Two-dimensional BeB⁸⁺ at a bond length of 0.4, odd in x: finding a lower bound with a short, complete proof

An electron moves in the xz plane around two fixed nuclei on the z axis: A, of charge 5, at z = −0.2, and B, of charge 4, at z = 0.2. The boron nucleus is A, not B. The electron's distances are a from A and b from B. E is the lowest level that is odd in x. In atomic units, without the constant Coulomb energy between A and B,
  H = −∇²/2 + V, with V = −5/a − 4/b.
A large variational calculation gives E ≈ −13.81694 (computed), and the continuum for this symmetry starts at 0. The task is to prove a lower bound without a basis set.

Use the elliptic coordinates λ = 5(a + b)/2 and μ = 5(a − b)/2, and let p = λ² − μ², so that λ ≥ 1, −1 ≤ μ ≤ 1 and V = 5μ/p − 45λ/p. The lowest state is unique and has no nodes beyond those that its symmetry forces, so it is χ times a function of λ and μ, where χ = x. As ∇²χ = 0, ∇²(χf) = χΔf, where Δf = ∇²f + 2∇χ·∇f/χ. Then
  |∇λ|² = 25(λ² − 1)/p, |∇μ|² = 25(1 − μ²)/p, ∇λ·∇μ = 0, Δλ = 75λ/p, Δμ = −75μ/p.

The local energy of φ = χ exp(−S) is
  W = Hφ/φ = V + ΔS/2 − |∇S|²/2.
For any state ψ of this form, integration by parts gives ⟨ψ|H − W|ψ⟩ = ∫|∇ψ − ψ∇φ/φ|²/2 ≥ 0, so E ≥ inf W (Barta's inequality). Here S must be finite inside the region. It may have cusps, but no kink across a line, which would add a delta function to W. To be checked by hand, the proof must be short, so allow at most 20 terms in the numerator of W minus a constant, as one fraction in λ and μ. Limits are for ε → 0⁺. Proved bounds are rounded outwards.

A beam search adds simple terms to S one at a time, within that limit, with constants sized from the variational calculation. At each step it keeps up to three forms of S, judged by their gap to the computed E and the length of the numerator, and in all it tries about 140. The steps below retrace the winning form, and show in hindsight that all but the last fall short of the final bound. Each new term is compared with others that are picked afterwards, from those that do clearly worse, or from the best few of those that are too long for the search.

Start with S = αλ + βμ, for which
  W = −25α²(λ² − 1)/(2p) − 25β²(1 − μ²)/(2p) + 15(5α − 6)λ/(2p) + 5(2 − 15β)μ/(2p).
A search over simple configurations finds a few that bound inf W from above.
  At λ = 2, μ = −1 (on the axis, 0.20 from A), W is W₁ = −25α²/2 + 25α + 25β/2 − 95/3.
  At λ = 2, μ = 1 (on the axis, 0.20 from B), W is W₂ = −25α²/2 + 25α − 25β/2 − 85/3.
So inf W ≤ W₁/2 + W₂/2 = −25α²/2 + 25α − 30 = −35/2 − 25(α − 1)²/2. Whatever the coefficients, that is at most −17.5.

Some candidates for a term γf, with all the coefficients optimized (computed):
  f | terms in the numerator | best γ | inf W
  1/λ | 9 | no gain (meaning under about 1% of what is left to gain)
  ln(3 + μ) | 11 | 2.8 | −14.5
  μ⁶ | 11 | −0.063 | −15.7
  μ² | 7 | −0.14 | −14.1
  ln(5 + λ² − μ²) | 22 | 0.76 | −15.6
  λμ² | 11 | −0.16 | −15.4
The winning form has f = μ², for which Δf = 50(1 − 4μ²)/p, so that S = αλ + βμ + γμ² and
  W = 25γ(1 − μ²)/p − 25α²(λ² − 1)/(2p) + 15(5α − 6)λ/(2p) + 5(2 − 15β)μ/(2p) − 75γμ²/p − 25(1 − μ²)(β + 2γμ)²/(2p).
A search over simple configurations finds a few that bound inf W from above.
  At λ = 2, μ = 0 (in the midplane), W is W₁ = −75α²/8 − 25β²/8 + 75α/4 + 25γ/4 − 45/2.
  At λ = 2, μ = −1 (on the axis, 0.20 from A), W is W₂ = −25α²/2 + 25α + 25β/2 − 25γ − 95/3.
  At λ = 2, μ = 1 (on the axis, 0.20 from B), W is W₃ = −25α²/2 + 25α − 25β/2 − 25γ − 85/3.
So inf W ≤ 4W₁/5 + 2W₂/15 + W₃/15 = −10α² − 5β²/2 + 20α + 5β/6 − 217/9 = −337/24 − 10(α − 1)² − 5(6β − 1)²/72. Whatever the coefficients, that is at most −14.04.

Some candidates for a term δf, with all the coefficients optimized (computed):
  f | terms in the numerator | best δ | inf W
  ln(λ) | 9 | −0.090 | −13.92
  ln(2 + λ + μ) | 21 | −0.22 | −14.01
  μ⁵ | 12 | −0.0050 | −14.12
  μ²/(0.3 + μ²) | 23 | −0.0018 | −14.13
  λμ | 11 | no gain
Another candidate within the limit, ln(1 + λ), does better at this step. But the winning form has f = ln(λ), for which Δf = 25(1/λ² + 2)/p, so that S = αλ + βμ + γμ² + δ ln(λ) and
  W = −25δ(λ² − 1)/(2λ²p) + 25γ(1 − μ²)/p + 75δ/(2p) + 15(5α − 6)λ/(2p) + 5(2 − 15β)μ/(2p) − 75γμ²/p − 25(δ/λ + α)²(λ² − 1)/(2p) − 25(1 − μ²)(β + 2γμ)²/(2p).
A search over simple configurations finds a few that bound inf W from above.
  At λ = 2, μ = −0.5 (0.30 from A), W is W₁ = −10α² − 10αδ − 5β²/2 + 5βγ − 5γ²/2 − 5δ²/2 + 20α + 5β + 15δ/2 − 74/3.
  At λ = 2, μ = 1 (on the axis, 0.20 from B), W is W₂ = −25α²/2 − 25αδ/2 − 25δ²/8 + 25α − 25β/2 − 25γ + 75δ/8 − 85/3.
  At λ = 1, μ = 0 (between A and B, in the midplane), W is W₃ = −25β²/2 + 75α/2 + 25γ + 75δ/2 − 45.
  At λ = 3, μ = 0 (in the midplane), W is W₄ = −100α²/9 − 200αδ/27 − 25β²/18 − 100δ²/81 + 25α/2 + 25γ/9 + 475δ/162 − 15.
So inf W ≤ 12W₁/25 + 13W₂/100 + 2W₃/25 + 31W₄/100 = −3553α²/360 − 9419αδ/1080 − 947β²/360 + 12βγ/5 − 6γ²/5 − 25777δ²/12960 + 789α/40 + 31β/40 − 7γ/18 + 113111δ/12960 − 1783/75, which is concave. Whatever the coefficients, that is at most −13.859.

Some candidates for a term ηf, with all the coefficients optimized (computed):
  f | terms in the numerator | best η | inf W
  ln(2 − μ) | 19 | 0.11 | −13.903
  μ²/(0.3 + μ²) | 33 | −0.0017 | −13.913
  1/(3 + μ) | 29 | 0.43 | −13.880
  μ/λ | 15 | no gain
  1/λ | 11 | −0.058 | −13.869
  μ⁵ | 14 | −0.0048 | −13.905
  μ³ | 11 | −0.0066 | −13.890
The winning form has f = 1/λ, for which Δf = −25(2/λ³ + 1/λ)/p, so that S = αλ + βμ + γμ² + δ ln(λ) + η/λ and
  W = 25η(λ² − 1)/(λ³p) − 25δ(λ² − 1)/(2λ²p) − 75η/(2λp) + 25γ(1 − μ²)/p + 75δ/(2p) + 15(5α − 6)λ/(2p) + 5(2 − 15β)μ/(2p) − 75γμ²/p − 25(λ² − 1)(−η/λ² + δ/λ + α)²/(2p) − 25(1 − μ²)(β + 2γμ)²/(2p).

Some candidates for a term ζf, with all the coefficients optimized (computed):
  f | terms in the numerator | best ζ | inf W
  1/(3 − μ) | 39 | −0.41 | −13.850
  μ⁶ | 17 | −0.00046 | −13.868
  ln(2 − μ) | 25 | 0.11 | −13.852
  μ⁵ | 16 | −0.0048 | −13.854
  μ³ | 13 | −0.0067 | −13.838
  μ/λ | 18 | no gain
  λμ² | 19 | no gain
The winning form has f = μ³, for which Δf = 75(2μ − 5μ³)/p, so that S = αλ + βμ + γμ² + δ ln(λ) + η/λ + ζμ³.
The optimum has α ≈ 1.05, β ≈ 0.148, γ ≈ −0.140, δ ≈ −0.168, η ≈ −0.0588 and ζ ≈ −0.00666. To leave room to round the coefficients, aim for E ≥ −13.84. No short proof of that is found, so settle for E ≥ −13.846.

Round the coefficients to fractions one at a time, optimizing the rest again. Repeat with larger denominators, and keep the shortest proof found. With S = 1.045λ + 0.1475μ − 0.14μ² − 0.1675 ln(λ) − 0.06/λ − 0.0075μ³,
  p(V + 13.846) = 13.846λ² − 45λ + 5μ − 13.846μ²
  pΔS/2 = 1.5/λ³ − 2.09375/λ² + 0.75/λ − 4.1875 + 39.1875λ − 3.5 − 6.09375μ + 14μ² + 1.40625μ³
  p|∇S|²/2 = 12.5(0.06/λ² − 0.1675/λ + 1.045)²(λ² − 1) + 12.5(1 − μ²)(0.1475 − 0.28μ − 0.0225μ²)²
The variables separate, as p(W + 13.846) = F + G with
  F = 0.045/λ⁴ + 1.24875/λ³ − 0.220546875/λ² − 3.3746875/λ + 7.544609375 − 1.4365625λ + 0.1956875λ²
  G = −3.5 − 1.09375μ + 0.154μ² + 1.40625μ³ − 12.5(1 − μ²)(0.1475 − 0.28μ − 0.0225μ²)²
Numerically, F is lowest near λ = 1.43, at 3.861, and G near μ = −0.64, at −3.849. As p > 0, it is enough to prove F ≥ 3.855 and G ≥ −3.855.
Clearing the denominators of F,
  N = 64000λ⁴(F − 3.855) = 2880 + 79920λ − 14115λ² − 215980λ³ + 236135λ⁴ − 91940λ⁵ + 12524λ⁶
Put λ = 1 + w, with w ≥ 0. Then
  N = 9424 − 36266w + 23215w² + 59640w³ − 35705w⁴ − 16796w⁵ + 12524w⁶
Rounding each coefficient down gives N ≥ 200Q, where
  Q = 47 − 185w + 115w² + 295w³ − 180w⁴ − 85w⁵ + 60w⁶
    Its terms come closest to cancelling near w = 0.44, so try simple squares, including some that are small there, and choose among them by linear programming:
    = 21w(2 − 6w + 3w²)²/2 + 7(3 − 8w + 4w²)²/2 + 15w⁴(3 − 2w)² + 59(1 − 2w)²/4 + 3/4 + 15w³ + 7w⁴ + w⁵/2
Clearing the denominators of G,
  M = 64000(3.855 + G) = 5315 − 3920μ − 30149μ² + 13840μ³ + 57005μ⁴ + 10080μ⁵ + 405μ⁶
Put μ = 2v − 1, with 0 ≤ v ≤ 1. Then
  M = 12576 − 164304v + 702544v² − 971840v³ + 202880v⁴ + 244800v⁵ + 25920v⁶
    Its terms come closest to cancelling near v = 0.73, so try simple squares, including some that are small there, and choose among them by linear programming:
    = 3(113 + 32v)(6 − 41v + 44v²)² + (2 − 3v)²(81 + 9712v³ + 2372v⁴) + 48 + 196v² + 360v³ + 4572v⁶
In the final forms, every term is a product of squares and of factors that are nonnegative in the allowed ranges, so W ≥ −13.846 everywhere, and E ≥ −13.846.